A particle in a convex octagon

The vertices are A(5, 0), B(8, 1), C(10, 3), D(10, 5), E(7, 8), F(4, 9), G(2, 9) and H(0, 1). Bound the lowest eigenvalue λ of the continuum −∇² with hard walls.

Bounds are rounded outwards (lower ones down, upper ones up), and mean energies are rounded up. Gaps and errors come from the printed bounds.

Each side has a linear function d that vanishes on it, and a point's distance from it is d/|∇d|.

side | function | length | value at (5, 4) | length/distance
AB | d₁ = 3y + 5 − x | √10 | 12 | 5/6
BC | d₂ = y + 7 − x | 2√2 | 6 | 2/3
CD | d₃ = 10 − x | 2 | 5 | 2/5
DE | d₄ = 15 − x − y | 3√2 | 6 | 1
EF | d₅ = 31 − x − 3y | √10 | 14 | 5/7
FG | d₆ = 9 − y | 2 | 5 | 2/5
GH | d₇ = 4x + 1 − y | 2√17 | 17 | 2
HA | d₈ = x + 5y − 5 | √26 | 20 | 13/10

The area is S = 65, the perimeter P = 30.741, and the last column adds up to Q = 7.3143. As 5d₁ + 11d₄ + 4d₇ = 194, the inradius is R ≤ 194/(5√10 + 11√2 + 4√17) ≤ 4.054. With j = 2.4048255… the first zero of J₀, the classical inequalities for convex regions give:

name | inequality | bound
Hersch | λ ≥ (π/2R)² | 0.1501
Makai | λ ≥ (πP/4S)² | 0.1379
Faber–Krahn | λ ≥ πj²/S | 0.2795
Pólya–Szegő | λ ≤ j²Q/2S | 0.3254
Pólya | λ ≤ (πP/2S)² | 0.5519

Next, |∇ψ|² = (1/10)(∂xψ + 3∂yψ)² + (1/10)(3∂xψ − ∂yψ)². The longest chords in these directions are (11/4)×(1, 3) (between F and (5/4, 3/4)) and (38/13)×(3, −1) (between C and (16/13, 77/13)). On a chord t×v, the squared derivative along v costs at least π²/t², so λ ≥ π²(8/605 + 169/14440) ≥ 0.2460.

Barta's bound is the infimum of −∇²φ/φ for a positive φ. With φ = d₁^0.1 d₂^0.6 d₃^0.5 d₄^0.3 d₅^0.6 d₆^0.4 d₇^0.9 d₈^0.9 that ratio is

0.9/d₁² + 0.48/d₂² + 0.25/d₃² + 0.42/d₄² + 2.4/d₅² + 0.24/d₆² + 1.53/d₇² + 2.34/d₈² − 0.48/(d₁d₂) − 0.1/(d₁d₃) + 0.12/(d₁d₄) + 0.96/(d₁d₅) + 0.24/(d₁d₆) + 1.26/(d₁d₇) − 2.52/(d₁d₈) − 0.6/(d₂d₃) + 1.44/(d₂d₅) + 0.48/(d₂d₆) + 5.4/(d₂d₇) − 4.32/(d₂d₈) − 0.3/(d₃d₄) − 0.6/(d₃d₅) + 3.6/(d₃d₇) + 0.9/(d₃d₈) − 1.44/(d₄d₅) − 0.24/(d₄d₆) + 1.62/(d₄d₇) + 3.24/(d₄d₈) − 1.44/(d₅d₆) + 1.08/(d₅d₇) + 17.28/(d₅d₈) − 0.72/(d₆d₇) + 3.6/(d₆d₈) + 1.62/(d₇d₈).

Exact Bernstein coefficients on 20 triangles show it to be at least 0.227. At (5.8, 4.2), where d = (11.8, 5.4, 4.2, 5, 12.6, 4.8, 20, 21.8), it is 0.2276. This bound is below Faber–Krahn's.

Crouzeix–Raviart elements prove λ₂ ≥ 0.711, so Temple's bound is mean − variance/(0.711 − mean). The trial states are d₁d₂d₃d₄d₅d₆d₇d₈ times a polynomial. The mean energy and variance below belong to the polynomial that is best for Temple, and Rayleigh's upper bound has its own.

degree | terms | mean | variance | Temple | Rayleigh | gap/Rayleigh | time
0 | 1 | 0.4813 | 0.203 | no bound | 0.4813 | – | 6 ms
1 | 3 | 0.3766 | 0.06533 | 0.1812 | 0.3628 | 50% | 7 ms
2 | 6 | 0.37046 | 0.0618 | 0.1889 | 0.3314 | 43% | 9 ms
4 | 15 | 0.3864 | 0.05767 | 0.2087 | 0.3082 | 32% | 10 ms
6 | 28 | 0.38554 | 0.05365 | 0.2206 | 0.3008 | 27% | 20 ms
8 | 45 | 0.3818 | 0.04973 | 0.2307 | 0.2984 | 23% | 40 ms

Lehmann–Goerisch with 1166 quintic finite-element functions gives 0.2967949 ≤ λ ≤ 0.2967952. Measured from the latter, Temple's error at degree 8 is about 41 times Rayleigh's. At F, with 161.6°, ψ grows as r^1.11, but these polynomials as r².